Anticommutation bounds for the Ising–Dzyaloshinskii–Moriya model on a tetrahedron with a dangling site

With Pauli matrices X, Y, Z on 5 sites, H is the sum of
−3ZᵢZⱼ + XᵢYⱼ − YᵢXⱼ on i–j = 1–2, 1–3, 1–4, 2–3, 2–4, 3–4, 4–5
Bound its lowest eigenvalue E₀.

Bounds, including those on the stars' eigenvalues, are rounded outwards (lower ones down, upper ones up). Percentages come from the printed bounds.

The 21 terms alone give E₀ ≥ −7×3 − 14×1 = −35. If strings P anticommute in pairs, (Σ cP)² = Σ c². Split H into such groups, and add up their minima:
  −3Z₁Z₂ − Y₁X₃ + X₂Y₃ ≥ −√11
  X₁Y₂ − Y₁X₄ − 3Z₂Z₄ ≥ −√11
  −Y₁X₂ − 3Z₁Z₃ − Y₂X₃ ≥ −√11
  X₁Y₃ − 3Z₂Z₃ + X₃Y₄ ≥ −√11
  −3Z₁Z₄ + X₂Y₄ + X₄Y₅ ≥ −√11
  X₁Y₄ − Y₃X₄ − 3Z₄Z₅ ≥ −√11
  −Y₂X₄ − 3Z₃Z₄ − Y₄X₅ ≥ −√11
So E₀ ≥ −7×√11 ≥ −23.217.

Or split H into stars, each with half of each of one site's bonds. Their lowest eigenvalues are at least −4.501 for {1,2,3}, −6.001 for {4} and −1.501 for {5}, so E₀ ≥ −21.005.

From above, take a stabilizer state with Z₁Z₂ = Z₁Z₃ = Z₁Z₄ = Z₄Z₅ = +1. Then Z₂Z₃ = Z₁Z₂·Z₁Z₃ = +1, Z₂Z₄ = Z₁Z₂·Z₁Z₄ = +1 and Z₃Z₄ = Z₁Z₃·Z₁Z₄ = +1. The other 14 terms average 0, as each anticommutes with one of these (X₁Y₂ with Z₁Z₃, Y₁X₂ with Z₁Z₃, X₁Y₃ with Z₁Z₂, Y₁X₃ with Z₁Z₂, X₁Y₄ with Z₁Z₂, Y₁X₄ with Z₁Z₂, X₂Y₃ with Z₁Z₂, Y₂X₃ with Z₁Z₂, …). So E₀ ≤ −7×3 = −21.

Diagonalization certifies −21.00001 ≤ E₀ ≤ −20.99999. Relative to that upper bound, the groups are 11% off, the stars 0.024% and the stabilizer state <0.001%. A moment bound minimizes ⟨H⟩ requiring only ⟨O†O⟩ ≥ 0, for O in the span of 1 and:
  the 15 single Paulis (50 moments after symmetry): E₀ ≥ −32.657, 56% off
  the 21 terms, knowing only which anticommute (Lovász): E₀ ≥ −22.934, 9.2% off
  the terms, with their true products (88 moments): E₀ ≥ −21.00001, <0.001% off
  + all strings on a site or bond (214 moments): E₀ ≥ −21.00001, <0.001% off
  + products of touching terms (255 moments, 0.3 s): E₀ ≥ −21.00001, <0.001% off
  + products of any two terms (255 moments, 0.8 s): E₀ ≥ −21.00001, <0.001% off

Uncertified means of each type of term:
term | Lovász | last relaxation | a ground state
ZZ | 0.916 | 1.000 | 1.000
XY | −0.264 | 0.000 | 0.000
YX | 0.264 | 0.000 | 0.000